Building the Kantorovich potential of three electrons on 8 sites of a square lattice

A finite lattice model has three electrons, at most one per site. The sites are A (2,0), B (0,1), C (1,1), D (2,1), E (3,1), F (1,2), G (2,2), H (3,2):

      A
  B C D E
    F G H

The gate-screened pair energy 120(1/r − 1/√(r² + 36)) is rounded to w = 100, 65, 41, 35, 22, 20 at squared distances r² = 1, 2, 4, 5, 9, 10. The mean occupations are ρ = A 0.55, B 0.1, C 0.3, D 0.25, E 0.35, F 0.5, G 0.5, H 0.45. A plan is a mixture of configurations (lists of occupied sites) with these means, and V is the least mean repulsion of any plan. No quantum state with these occupations has less.

The pair energies are
   B   C   D   E   F   G   H
A 35  65 100  65  35  41  35
B    100  41  22  65  35  20
C        100  41 100  65  35
D            100  65 100  65
E                 35  65 100
F                    100  41
G                        100

Given any potential u on the sites, call a configuration's repulsion minus its sum of u its net energy. If c is the lowest of the 56 net energies, averaging gives V ≥ c + Σ u_i ρ_i. Start from the Fermi–Amaldi potential, 2/3 of Σ_{j≠i} w_ij ρ_j, rounded: u = A 83, B 84, C 122, D 157, E 114, F 102, G 126, H 102. The lowest is BDH, with c = 126 − 84 − 157 − 102 = −217, so V ≥ −217 + 329.7 = 112.7.

If every lowest configuration has at most k electrons in a set S, but ρ(S) > k, raising u on S by δ gains δ(ρ(S) − k), until a fuller configuration ties. Each step scans many sets for an S with a large gain. It lists the configurations that are lowest, then one that ties with them soonest and its present net energy.
1. S = ACDFG has ρ = 2.1 but gets 1 from BDH. BDG has 2 there, at 176 − 84 − 157 − 126 = −191, so δ = 26. Now u = (109, 84, 148, 183, 114, 128, 152, 102), c = −243, V ≥ 141.3.
2. S = AEH has ρ = 1.35 but gets at most 1 from BDG, BDH, CEG. AFH has 2 there, at 111 − 109 − 128 − 102 = −228, so δ = 15. Now u = (124, 84, 148, 183, 129, 128, 152, 117), c = −258, V ≥ 146.55.
3. S = ADEGH has ρ = 2.1 but gets 2 from AFH, BDH, CEG. AEG has 3 there, at 171 − 124 − 129 − 152 = −234, so δ = 24. Now u = (148, 84, 148, 207, 153, 128, 176, 141), c = −306, V ≥ 148.95.
4. S = ABCDFG has ρ = 2.2 but gets 2 from AEG, AFH, BDH, CEG. ACG has 3 there, at 171 − 148 − 148 − 176 = −301, so δ = 5. Now u = (153, 89, 153, 212, 153, 133, 181, 141), c = −316, V ≥ 149.95.
5. S = ABCDEF has ρ = 2.05 but gets 2 from ACG, AEG, AFH, BDH, CEG. AEF has 3 there, at 135 − 153 − 153 − 133 = −304, so δ = 12. Now u = (165, 101, 165, 224, 165, 145, 181, 141), c = −340, V ≥ 150.55.
6. S = BFG has ρ = 1.1 but gets 1 from ACG, AEF, AEG, AFH, BDH, CEG. ABG has 2 there, at 111 − 165 − 101 − 181 = −336, so δ = 4. Now u = (165, 105, 165, 224, 165, 149, 185, 141), c = −344, V ≥ 150.95.
7. S = DFG has ρ = 1.25 but gets 1 from ABG, ACG, AEF, AEG, AFH, BDH, CEG. DFH has 2 there, at 171 − 224 − 149 − 141 = −343, so δ = 1. Now u = (165, 105, 165, 225, 165, 150, 186, 141), c = −345, V ≥ 151.2.

The lowest configurations can now be mixed into ρ, and such a plan attains the bound:
probability | configuration | repulsion | sum of u
0.25 | DFH | 65 + 65 + 41 = 171 | 516
0.2 | AFH | 35 + 35 + 41 = 111 | 456
0.2 | CEG | 41 + 65 + 65 = 171 | 516
0.1 | ABG | 35 + 41 + 35 = 111 | 456
0.1 | ACG | 65 + 41 + 65 = 171 | 516
0.1 | AEG | 65 + 41 + 65 = 171 | 516
0.05 | AEF | 65 + 35 + 35 = 135 | 480
Hence V = 0.25·171 + 0.2·111 + 0.2·171 + 0.1·111 + 0.1·171 + 0.1·171 + 0.05·135 = 151.2, which is 95.91 below the mean field, Σ_{i<j} w_ij ρ_i ρ_j ≈ 247.11. Relative to that 95.91, the gap was 40% initially, 4.8% after step 2, 1.3% after step 4 and 0.26% after step 6.

Since c doesn't depend on ρ, the same u is a tangent bound for every other density:
charge moved | tangent bound | exact | an optimal plan
0.05 from D to E | 151.2 − 0.05·60 = 148.2 | 148.2 | 0.25 AFH + 0.25 CEG + 0.2 DFH + 0.1 ABG + 0.1 AEG + 0.05 ACG + 0.05 AEF
0.2 from H to G | 151.2 + 0.2·45 = 160.2 | 164.2 | 0.25 DFH + 0.2 AFG + 0.2 CEG + 0.1 ABG + 0.1 ACG + 0.1 AEG + 0.05 AEF
0.3 from C to F | 151.2 − 0.3·15 = 146.7 | 156.2 | 0.25 DFH + 0.2 AFG + 0.2 AFH + 0.1 AEG + 0.1 BEG + 0.1 EFG + 0.05 AEF
0.4 from A to H | 151.2 − 0.4·24 = 141.6 | 171.85 | 0.25 CGH + 0.25 DFH + 0.2 EFH + 0.1 AGH + 0.1 BEG + 0.05 AFH + 0.05 CEG